21 + 2 unequal charges on the sphere S² with the inverse-cube repulsion 1/r³

23 classical particles lie on the unit sphere in ℝ³: 21 of kind A with charge q = 1 and 2 of kind B with charge q = 3. A pair at chord distance r has the energy qq′ times 1/r³. Enclose the lowest total energy E₀.

Bounds are rounded outwards (lower ones down, upper ones up). Unless stated otherwise, gaps come from the printed bounds.

With t = x·y = 1 − r²/2, two unit charges have f(t) = 1/(2 − 2t)^(3/2). The zonal polynomials of S² are P₁ = t, P₂ = (3t² − 1)/2, P₃ = (5t³ − 3t)/2, P₄ = (35t⁴ − 30t² + 3)/8, … By the addition theorem, Σ_ij z_i z_j P_k(t_ij) ≥ 0 for any weights z.

First take z = q. Then any h = Σ c_k P_k ≤ f with c₁, c₂, … ≥ 0 gives E₀ ≥ [729c₀ − 39h(1)]/2, as Σq = 27 and Σq² = 39. That is the Delsarte–Yudin problem for M = 243/13 ≈ 18.692 equal particles. If their low multipoles vanished, a particle's partners would have Σ t^j = M⟨t^j⟩ − 1, with the uniform average ⟨t^j⟩, that is −1, 5.2308, −1, 2.7385, −1, 1.6703, … The best h of degree m touches f at the nodes t of their Gauss or Radau rule, with weights w, and proves 19.5 Σ w f. The table uses the unrounded t and w.
m | t (w) | f(t) | lower bound
1 | −0.057 (17.69) | 0.3256 | 112
2 | −1 (4.38), 0.253 (13.32) | 0.1250, 0.5481 | 153.0
3 | −0.609 (8.66), 0.473 (9.03) | 0.1732, 0.9238 | 191.9
4 | −1 (1.88), −0.354 (8.76), 0.565 (7.05) | 0.1250, 0.2244, 1.232 | 212.3
5 | −0.805 (4.5), −0.124 (7.47), 0.620 (5.72) | 0.1458, 0.2967, 1.508 | 224.3
6 | −1 (0.85), −0.679 (4.82), −0.039 (6.68), 0.634 (5.34) | 0.1250, 0.1625, 0.3339, 1.596 | 227.0

A single h touches f at the same t for all pairs, whatever their charges. Instead give pairs of the kinds a and b their own h_ab = c_ab + Σ G_k[a, b] P_k ≤ f. If the matrices G_k are positive semidefinite, each multipole term T_k = ½ Σ_ij q_i q_j G_k[a_i, a_j] P_k(t_ij) is nonnegative, and E is a constant plus Σ_pairs qq′(f − h_ab) + Σ T_k. A certificate of degree 4, checked in interval arithmetic, is
h_AA = 0.8821 + 1.723 P₁ + 1.595 P₂ + 1.099 P₃ + 0.469 P₄
h_AB = 0.7909 + 1.353 P₁ + 1.099 P₂ + 0.62 P₃ + 0.208 P₄
h_BB = 0.6869 + 1.063 P₁ + 0.758 P₂ + 0.35 P₃ + 0.093 P₄
The G_k pass an exact positivity test, with determinants 0.00094, 0.0012, 0.00025, 0.00035. The constant is qq′c_ab for each pair, less ½q² Σ_k G_k[a, a] for each particle:
E₀ ≥ 210 × 0.8821 + 126 × 0.7909 + 9 × 0.6869 − 10.5 × 4.886 − 9 × 2.264 = 219.3975.

Semidefinite programs give the best certificates. The middle columns are the dual optimum's nearest shell with at least 0.05 partners, as t (partners), and are uncertified.
degree | A around A | A around B | B around B | lower bound | seconds
1 | −0.025 (20) | −0.099 (21) | −0.178 (1) | 112 | 0.04
2 | 0.295 (14.67) | 0.195 (17.57) | −1 (1) | 154.2 | 0.06
4 | 0.621 (7.74) | 0.483 (9.18) | 0.299 (0.21) | 219.5 | 0.1
6 | 0.715 (5.15) | 0.547 (7.75) | −0.911 (1) | 243.80 | 0.2
8 | 0.721 (4.85) | 0.597 (6.39) | −0.713 (0.08) | 246.90 | 0.2
13 | 0.723 (4.77) | 0.594 (6.47) | −0.238 (0.06) | 247.10 | 0.4
22 | 0.723 (4.76) | 0.594 (6.47) | −0.25 (0.09) | 247.12 | 0.8

The best of 800 numerical descents (point group D7h) has its nearest pairs in these ranges (up to four in a row).
pairs | t (partners) | energy of all such pairs
A around A | 0.75 to 0.74 (4), 0.62 (0.67), 0.34 (0.67), 0.18 (4) | 171.74
A around B | 0.58 (7), 0 (7), −0.58 (7) | 76.01
B around B | −1 (1) | 1.13
So 247.12 ≤ E₀ ≤ 248.88. Relative to the upper bound, the gap is 8.8% with a single h of degree 6, and with matrices 55% at degree 1, 38% at 2, 12% at 4, 2.0% at 6, 0.80% at 8, 0.72% at 13 and 0.71% at 22.

From unrounded values, the last gap comes from f − h on AA pairs (34%), T₇ (24%), T₆ (17%), T₄ (16%) and other terms, each no larger (9% in all). In the degree-22 certificate, the top eigenvectors of G₁, G₂, …, times the charges, weight a B 2.11, 1.82, 1.5, 1.1, 0.64, 0.08, −0.79 times as much as an A, against the charge ratio 3.